A particle in a floor plan of 14 rectangles

· A · · · · ·
B C D E F G H
I J K L M N ·

The columns are 3, 1, 3, 2, 1, 1 and 1 wide, and the rows, from the top, 2, 1 and 1 high. Bound the lowest eigenvalue λ of the continuum −∇² in the lettered region, with ψ = 0 on its walls. Which shared edges matter most to the lower bound?

Bounds are rounded outwards (lower ones down, upper ones up). Gaps and losses come from the printed bounds.

Enlarging the region lowers λ, so the enclosing 12×4 box gives λ ≥ π²(1/144 + 1/16) ≥ 0.6853. Rounding it into a disc of the same area 25 also lowers it (Faber–Krahn), so λ ≥ 2.4048²π/25 ≥ 0.7267. Along a wall-to-wall chord of length ℓ, the kinetic energy is at least π²/ℓ² per unit probability. Summed over the axis-parallel chords through a point, 1/ℓ² is 1/144 + 1/16 = 5/72 in C; 1/121 + 1/16 = 137/1936 in J; 1/144 + 1/4 = 37/144 in B, D, E, F and G; 1/121 + 1/4 = 125/484 in I, K, L, M and N; 1/144 + 1 = 145/144 in H; 1/16 + 1 = 17/16 in A. So λ ≥ 5π²/72 ≥ 0.6853.

The inscribed 11×2 rectangle BCDEFGIJKLMN gives λ ≤ 125π²/484 ≤ 2.549. A better trial state mixes the normalized ground states of two rectangles, each extended by zero: u₁ on BCDEFGIJKLMN (11×2, level 2.549) and u₂ on ACJ (1×4, level 10.49). Where they overlap, (∫uᵢuⱼ, ∫∇uᵢ·∇uⱼ) is (0.193, 0.136) for u₁u₂. These are rounded to the safe side, and ψ = 25u₁ + u₂ has ∫ψ² ≥ 635.65 and ∫|∇ψ|² ≤ 1610.415, so λ ≤ 2.534.

Hersch's method gives each shared edge its own number p, and adds p∫ψ² over that edge to the energy on one side and −p∫ψ² on the other, which changes nothing in total. Each rectangle then separates into intervals with these Robin coefficients at their ends (∞ at walls), and λ is at least the lowest rectangle's level. The table gives each interval's two coefficients and its ground state, with rounded constants and coordinates measured within the rectangle, and adds up the exact levels, each rounded down.

rectangle | x ends: ground state | y ends: ground state | level ≥
A | (∞, ∞): sin(πx) | (−2.73, ∞): sinh(2.73(2−y)) | 9.869 − 7.453 = 2.416
B | (∞, −0.5): sinh(0.429x) | (0.07, ∞): sin(1.61(1−y)) | −0.185 + 2.605 = 2.420
C | (0.5, 0.34): cos(0.883x − 0.52) | (0.19, 2.73): sin(1.28(1−y) + 0.44) | 0.779 + 1.637 = 2.416
D | (−0.34, 0.24): cosh(0.356(3−x) + 0.82) | (0.04, ∞): sin(1.60(1−y)) | −0.127 + 2.546 = 2.419
E | (−0.24, 0.52): sin(0.113(2−x) + 0.21) | (−0.03, ∞): sin(1.55(1−y)) | 0.012 + 2.407 = 2.419
F | (−0.52, 0.9): sinh(0.280(1−x) + 0.32) | (0.02, ∞): sin(1.58(1−y)) | −0.079 + 2.507 = 2.428
G | (−0.9, 2.75): sinh(0.625(1−x) + 0.23) | (0.18, ∞): sin(1.68(1−y)) | −0.391 + 2.814 = 2.423
H | (−2.75, ∞): sinh(2.73(1−x)) | (∞, ∞): sin(πy) | −7.435 + 9.869 = 2.434
I | (∞, −0.24): sin(0.297x) | (∞, −0.07): sin(1.52y) | 0.088 + 2.325 = 2.413
J | (0.24, 0.12): cos(0.588x − 0.39) | (∞, −0.19): sin(1.44y) | 0.346 + 2.072 = 2.418
K | (−0.12, 0.36): sin(0.172(3−x) + 0.45) | (∞, −0.04): sin(1.54y) | 0.029 + 2.386 = 2.415
L | (−0.36, 0.47): sinh(0.326(2−x) + 0.86) | (∞, 0.03): sin(1.59y) | −0.107 + 2.527 = 2.420
M | (−0.47, 0.89): sin(0.0386(1−x) + 0.043) | (∞, −0.02): sin(1.56y) | 0.001 + 2.427 = 2.428
N | (−0.89, ∞): sin(0.568(1−x)) | (∞, −0.18): sin(1.45y) | 0.322 + 2.093 = 2.415

Hence λ ≥ 2.413, set by I. Subdividing tightens this. Each row below uses the optimal p on its grid for the lower bound, and Rayleigh–Ritz with piecewise biquadratic functions for the upper one. Graded parts grow as 1:3:5:… from both ends.

parts per side | numbers p | functions | lower | upper | gap/upper | time
1 | 18 | 37 | 2.418 | 2.506 | 3.5% | 7 ms
2 equal | 92 | 185 | 2.431 | 2.481 | 2.0% | 20 ms
4 equal | 408 | 817 | 2.451 | 2.476 | 1.0% | 40 ms
8 equal | 1712 | 3425 | 2.462 | 2.474 | 0.49% | 0.2 s
8 graded | 1712 | 3425 | 2.4680 | 2.4727 | 0.19% | 0.1 s
16 graded | 7008 | 14017 | 2.4711 | 2.4724 | 0.053% | 0.8 s

The certificate's 2.413 closes 97% of the gap between Faber–Krahn's 0.7267 and the upper bound 2.4724.

The undivided rectangles give 2.418 with optimal p. Here one edge at a time is held at p = 0, a plain Neumann cut, and the others are re-optimized.

edge | size of its best p | λ ≥ | loss
A–C | 2.73 | 2.011 | 0.407
B–C | 0.50 | 2.348 | 0.070
C–D | 0.34 | 2.367 | 0.051
C–J | 0.19 | 2.398 | 0.020
I–J | 0.24 | 2.408 | 0.010
K–L | 0.36 | 2.408 | 0.010
B–I | 0.07 | 2.413 | 0.005
D–E | 0.24 | 2.414 | 0.004
D–K | 0.04 | 2.414 | 0.004
J–K | 0.12 | 2.414 | 0.004
E–F | 0.53 | 2.414 | 0.004
L–M | 0.48 | 2.415 | 0.003
F–G | 0.90 | 2.416 | 0.002
M–N | 0.89 | 2.416 | 0.002

No other edge costs more than the last row. The largest p, 2.75 at G–H, isn't the most needed: its two rectangles hold 0.1% of the best trial state, and those of A–C hold 14%.